Anticommutation bounds for Ising bonds with mixed axes in a field on a sawtooth chain of 6 triangles

With Pauli matrices X, Y, Z on 13 sites, H is the sum of
−XᵢXⱼ on i–j = 1–2, 3–4, 4–5, 6–7, 7–8, 9–10, 10–11, 12–13
−ZᵢZⱼ on i–j = 1–3, 2–3, 3–5, 5–6, 5–7, 7–9, 8–9, 9–11, 11–12, 11–13
−Zᵢ on every site
Bound its lowest eigenvalue E₀.

Bounds, including those on the stars' eigenvalues, are rounded outwards (lower ones down, upper ones up). Percentages come from the printed bounds.

The 31 terms alone give E₀ ≥ −31×1 = −31. If strings P anticommute in pairs, (Σ cP)² = Σ c². Split H into such groups, and add up their minima:
  −X₁X₂ − Z₁ ≥ −√2
  −X₃X₄ − Z₃ ≥ −√2
  −X₄X₅ − Z₅ ≥ −√2
  −X₆X₇ − Z₆ ≥ −√2
  −X₇X₈ − Z₈ ≥ −√2
  −X₉X₁₀ − Z₉ ≥ −√2
  −X₁₀X₁₁ − Z₁₁ ≥ −√2
  −X₁₂X₁₃ − Z₁₂ ≥ −√2
  the 15 terms left, one by one, ≥ −15
So E₀ ≥ −8×√2 − 15×1 ≥ −26.314.

Halving some terms between two groups does better:
  −0.5X₁X₂ − Z₂Z₃ ≥ −√1.25
  −0.5X₁X₂ − Z₁ ≥ −√1.25
  −0.5X₃X₄ − Z₃Z₅ ≥ −√1.25
  −0.5X₃X₄ − Z₃ ≥ −√1.25
  −0.5X₄X₅ − Z₅Z₆ ≥ −√1.25
  −0.5X₄X₅ − Z₄ ≥ −√1.25
  −0.5X₆X₇ − Z₇Z₉ ≥ −√1.25
  −0.5X₆X₇ − Z₆ ≥ −√1.25
  −0.5X₇X₈ − Z₅Z₇ ≥ −√1.25
  −0.5X₇X₈ − Z₇ ≥ −√1.25
  −0.5X₉X₁₀ − Z₉Z₁₁ ≥ −√1.25
  −0.5X₉X₁₀ − Z₉ ≥ −√1.25
  −0.5X₁₀X₁₁ − Z₁₁Z₁₂ ≥ −√1.25
  −0.5X₁₀X₁₁ − Z₁₀ ≥ −√1.25
  −0.5X₁₂X₁₃ − Z₁₂ ≥ −√1.25
  −0.5X₁₂X₁₃ − Z₁₃ ≥ −√1.25
  the 7 terms left, one by one, ≥ −7
So E₀ ≥ −16×√1.25 − 7×1 ≥ −24.889.

Or split H into stars, each with the field on a site and half of each of its bonds. Their lowest eigenvalues are at least −1.582 for {1,2,6,8,12,13}, −2.55 for {3,5,9,11}, −1.415 for {4,10} and −2.237 for {7}, so E₀ ≥ −24.759.

From above, take a stabilizer state with Z₁ = Z₂ = Z₃ = Z₄ = Z₅ = Z₆ = Z₇ = Z₈ = Z₉ = Z₁₀ = Z₁₁ = Z₁₂ = Z₁₃ = +1. Then Z₁Z₃ = Z₁·Z₃ = +1, Z₂Z₃ = Z₂·Z₃ = +1, Z₃Z₅ = Z₃·Z₅ = +1, Z₅Z₆ = Z₅·Z₆ = +1, Z₅Z₇ = Z₅·Z₇ = +1, Z₇Z₉ = Z₇·Z₉ = +1, Z₈Z₉ = Z₈·Z₉ = +1, Z₉Z₁₁ = Z₉·Z₁₁ = +1, Z₁₁Z₁₂ = Z₁₁·Z₁₂ = +1 and Z₁₁Z₁₃ = Z₁₁·Z₁₃ = +1. The other 8 terms average 0, as each anticommutes with one of these (X₁X₂ with Z₁, X₃X₄ with Z₃, X₄X₅ with Z₄, X₆X₇ with Z₆, X₇X₈ with Z₇, X₉X₁₀ with Z₉, X₁₀X₁₁ with Z₁₀, X₁₂X₁₃ with Z₁₂). So E₀ ≤ −23×1 = −23.

A Lanczos vector on 8192 states certifies E₀ ≤ −23.85377. Relative to that upper bound, the groups are 4.3% off, the stars 3.8% and the stabilizer state 3.6%. A moment bound minimizes ⟨H⟩ requiring only ⟨O†O⟩ ≥ 0, for O in the span of 1 and:
  the 39 single Paulis (49 moments after symmetry): E₀ ≥ −24.995, 4.8% off
  the 31 terms, knowing only which anticommute (Lovász): E₀ ≥ −24.352, 2.1% off
  the terms, with their true products (161 moments): E₀ ≥ −24.075, 0.93% off
  + all strings on a site or bond (537 moments, 0.7 s): E₀ ≥ −23.85384, <0.001% off
  + products of touching terms (785 moments, 0.5 s): E₀ ≥ −23.85378, <0.001% off
  + products of any two terms (4475 moments, 86 s): E₀ ≥ −23.85378, <0.001% off

Uncertified means of each type of term:
term | Lovász | last relaxation | a ground state
XX | 0.329 | 0.214 | 0.214
ZZ | 0.944 | 0.951 | 0.951
Z | 0.944 | 0.971 | 0.971